Closed-form bounds for a C₂₀H₁₆ hydrocarbon with three hexagons in the Hubbard model

The molecule is C₂₀H₁₆, with the SMILES C(=Cc1ccc(-c2ccccc2)cc1)c1ccccc1. Its 20 carbons, numbered in that order, have one π orbital each, and the 22 bonds are 1–2–…–12, 13–14, 15–16–17–18–19–20, 1–15, 3–14, 6–13, 7–12 and 15–20. The Hamiltonian is H = −t Σ hᵢⱼ + U Σ nᵢ↑nᵢ↓, where hᵢⱼ = Σσ (c†ᵢσ cⱼσ + h.c.) hops along a bond. Here t = 1 and U = 3, so energies are in units of t.

We bracket E₀, the lowest energy of this finite lattice model with 20 π electrons, from the bond graph and its spectrum. Working figures are rounded, while bounds come from interval arithmetic.

Bounds are rounded outwards (lower ones down, upper ones up), and working figures to the nearest. Gaps and percentages come from the printed bounds, and a percentage after “at least” is rounded down.

The graph is bipartite, with the 10 atoms 1, 3, 5, 7, 9, 11, 13, 16, 18 and 20 on one sublattice and 10 on the other, so by Lieb's theorem the ground state has spin 0. Its adjacency matrix A has no zero eigenvalues, and the eigenvalues are ±x, where y = x² solves y¹⁰ − 22y⁹ + 203y⁸ − … + 64 = 0. So x = 2.3158, 2.1569, 1.9745, 1.5677, 1.2841, 1 (three times), 0.8763 and 0.4598. Dropping the repulsion gives E₀ ≥ −2Σx ≥ −27.271.

At half filling the repulsion equals 1.5Σ(nᵢ − 1)². Give each atom all of its repulsion and half of each hop. Its d neighbours act as one orbital with hopping √d/2, so that star's lowest energy is 0.75 − √(0.5625 + d). With 16 of degree 2 and four of degree 3, E₀ ≥ −16×0.8508 − 4×1.1375 = −18.1628.

Langer and Mattis's bound splits H − 15 by spin, into two copies of Tσ + 0.75Σsᵢ(nᵢσ − ½), where Tσ is one spin's hopping and sᵢ = 2nᵢ,−σ − 1 = ±1 is conserved. With s the diagonal matrix of those signs, each is at least −½tr√(A² + 0.5625 − 0.75(As + sA)). Changing sign on one sublattice reverses only the last term, so by concavity it can be dropped:
E₀ ≥ 15 − tr√(A² + 0.5625) ≈ 15 − 2(2.4342 + 2.2836 + 2.1121 + 1.7379 + 1.4871 + 3×1.2500 + 1.1534 + 0.8797) = −16.6760, and the certified bound is E₀ ≥ −16.677.

Counting closed walks avoids the eigenvalues. From tr A² = 44, Jensen's inequality gives E₀ ≥ 15 − 20√(11/5 + 0.5625) ≥ −18.242. The graph has 22 bonds, 28 two-bond paths, 35 three-bond paths, four three-armed stars and three 6-cycles, so tr A⁴ = 2×22 + 4×28 = 156 and tr A⁶ = 2×22 + 12×28 + 6×35 + 12×4 + 12×3 = 674. The Gauss rule with these moments of y = x² has nodes at the roots of 148y² − 827y + 665, 0.9738 and 4.6140, with weights 13.2631 and 6.7369. It can only overestimate √(y + 0.5625), whose fourth derivative is negative, so E₀ ≥ −16.768, which recovers 94% of the 1.565 that Jensen lost.

For upper bounds, let the two spins fill the negative levels of −A with opposite staggered potentials ±Δ. At Δ = 0.8, with ω = √(x² + Δ²), each eigenvalue ±x contributes −x²/ω to the hopping energy and Δ/ω to the total staggered moment.

x | eigenvalues | ω | x²/ω | Δ/ω
2.3158 | 2 | 2.4501 | 2.1889 | 0.3265
2.1569 | 2 | 2.3005 | 2.0223 | 0.3478
1.9745 | 2 | 2.1304 | 1.8300 | 0.3755
1.5677 | 2 | 1.7600 | 1.3964 | 0.4545
1.2841 | 2 | 1.5129 | 1.0899 | 0.5288
1.0000 | 6 | 1.2806 | 0.7809 | 0.6247
0.8763 | 2 | 1.1866 | 0.6471 | 0.6742
0.4598 | 2 | 0.9227 | 0.2291 | 0.8670

The hopping energy is −23.4928, and the moment per atom is m = 0.54484. Each atom's double occupancy is (1 − mᵢ²)/4, and uneven moments only lower the total, so this spin-density wave's repulsion is at most 15(1 − m²) ≈ 10.5472, and E₀ ≤ −12.945. A self-consistent unrestricted determinant reaches −12.971, with |n↑ − n↓| = 0.63 (1, 2), 0.59 (4, 14, 16, 20), 0.58 (5, 8, 12, 13), 0.57 (10, 18), 0.56 (9, 11, 17, 19), 0.49 (6), 0.48 (3, 7) and 0.47 (15) on the atoms in brackets.

The free determinant Φ can also be mixed with Σ(nᵢ↑ − ½)(nᵢ↓ − ½)Φ. Φ's bond orders pᵢⱼ = (sign A)ᵢⱼ are 0.815 (1–2), 0.433 (1–15), 0.439 (2–3), 0.593 (3–4), 0.695 (4–5), 0.607 (5–6), 0.378 (6–7), 0.616 (7–8), 0.678 (8–9), 0.659 (9–10), 0.601 (15–16), 0.681 (16–17) and 0.656 (17–18) up to symmetry. Before rounding, they have Σp⁴ = 3.7626 over all pairs and Σp³ = 5.5889 over bonds. By Wick's theorem the new state has norm² v = (20 + 2×3.7626)/16 = 1.7203, and lies (27.2702 + 2×5.5889)/(4v) = 5.5874 above Φ. This two-state mixture has about −12.2702 + 2.7937 − √(2.7937² + 9v), and gives E₀ ≤ −14.302.

A product of singlets puts the six-electron ground state on the hexagons {3, 4, 5, 6, 13, 14}, {7, 8, 9, 10, 11, 12} and {15, 16, 17, 18, 19, 20} (at most −4.4333 each) and the two-electron one on 1–2 (1.5 − √6.25 = −1.0000). The other three bonds average to zero, so E₀ ≤ −14.299.

With the two-state mixture, −16.677 ≤ E₀ ≤ −14.302, a gap of 17% of that state's binding energy from separate atoms. A matrix-product state of bond dimension 200 reaches −15.308, so at least 42% of that gap is on the upper side. The ground state is also a trial state at any other U′, with energy E₀ + (U′ − 3)D, where D = Σ⟨nᵢ↑nᵢ↓⟩. Langer and Mattis's bound is −22.828 at U′ = 1 and −11.450 at U′ = 6, so (−11.450 + 15.308)/3 ≤ D ≤ (−15.308 + 22.828)/2. The mean double occupancy D/20 therefore lies between 0.064 and 0.188.